A perturbation series with a proved remainder for a linear rotor in an axial field

A linear rotor has H = L² + V with V = gP and P = −cos θ + 6 cos²θ, in units of its rotational constant. E₀ is its lowest energy. Enclose E₀ for every g ≥ 0.

Bounds are rounded outwards (lower ones down, upper ones up). Percentage gaps come from the rounded numbers as printed.

The ground state has no node, so work among functions of θ alone. Here ∇²ψ = ψ″ + ψ′ cot θ, with weight sin θ. Put c = cos θ ∈ [−1, 1].

For W = w(c) sin θ, E₀ lies between the extremes of the local energy of exp(−∫W), U = V + div W − W², where div W = 2cw − (1 − c²)dw/dc. Expand W = gW₁ + g²W₂, and make U constant order by order. At order k, div Wₖ must be a source's mean minus that source, where ⟨cⁿ⁺²⟩/⟨cⁿ⟩ = (n + 1)/(n + 3) and odd moments vanish.

Order 1. The source is P = 6c² − c, with mean 2. So div W₁ = −6c² + c + 2 and W₁ = (1/2 − 2c) sin θ.

Order 2. The source is −W₁² = 4c⁴ − 2c³ − 15c²/4 + 2c − 1/4, with mean 4/5 − 5/4 − 1/4 = −7/10. So div W₂ = −4c⁴ + 2c³ + 15c²/4 − 2c − 9/20 and W₂ = (−4c³/5 + c²/2 + 9c/20 − 1/2) sin θ.

What remains is U = 2g − 7g²/10 + g³A − g⁴W₂², with A = −2W₁W₂ = 16c⁶/5 − 14c⁵/5 − 9c⁴/2 + 21c³/4 + 4c²/5 − 49c/20 + 1/2. Now
  A + 1/3 = (c − 2/3)²[(16/5)(c² + 11c/48 − 2/3)² + (19/144)(c + 62/57)² + 653/10260] + (5c/108 + 151/1458) ≥ 0
  5/4 − A = (c + 2/5)²[(1 − c)[(c + 1)[(16/5)(c − 67/80)² + 463/2000] + 3317/2500] + 1577/2500] + (2539/62500 − 1687c/62500) ≥ 0
and as |cⁿ sin θ| ≤ √(nⁿ/(n + 1)ⁿ⁺¹), |W₂| ≤ (1/20)(3√3 + 20√3/9 + 9/2 + 10) ≤ √(7/5). So
  2g − 7g²/10 − g³/3 − 7g⁴/5 ≤ E₀ ≤ 2g − 7g²/10 + 5g³/4

At three couplings, the last bounds on E₀ and their gap as a share of the second-order term are
g | lower | upper | numerical (uncertified) | size of that term | gap
1/32 | 0.061804 | 0.061855 | 0.061826 | 0.000684 | 7.5%
1/8 | 0.2380 | 0.2416 | 0.2397 | 0.0109 | 33%
1/2 | 0.695 | 0.982 | 0.858 | 0.175 | 164%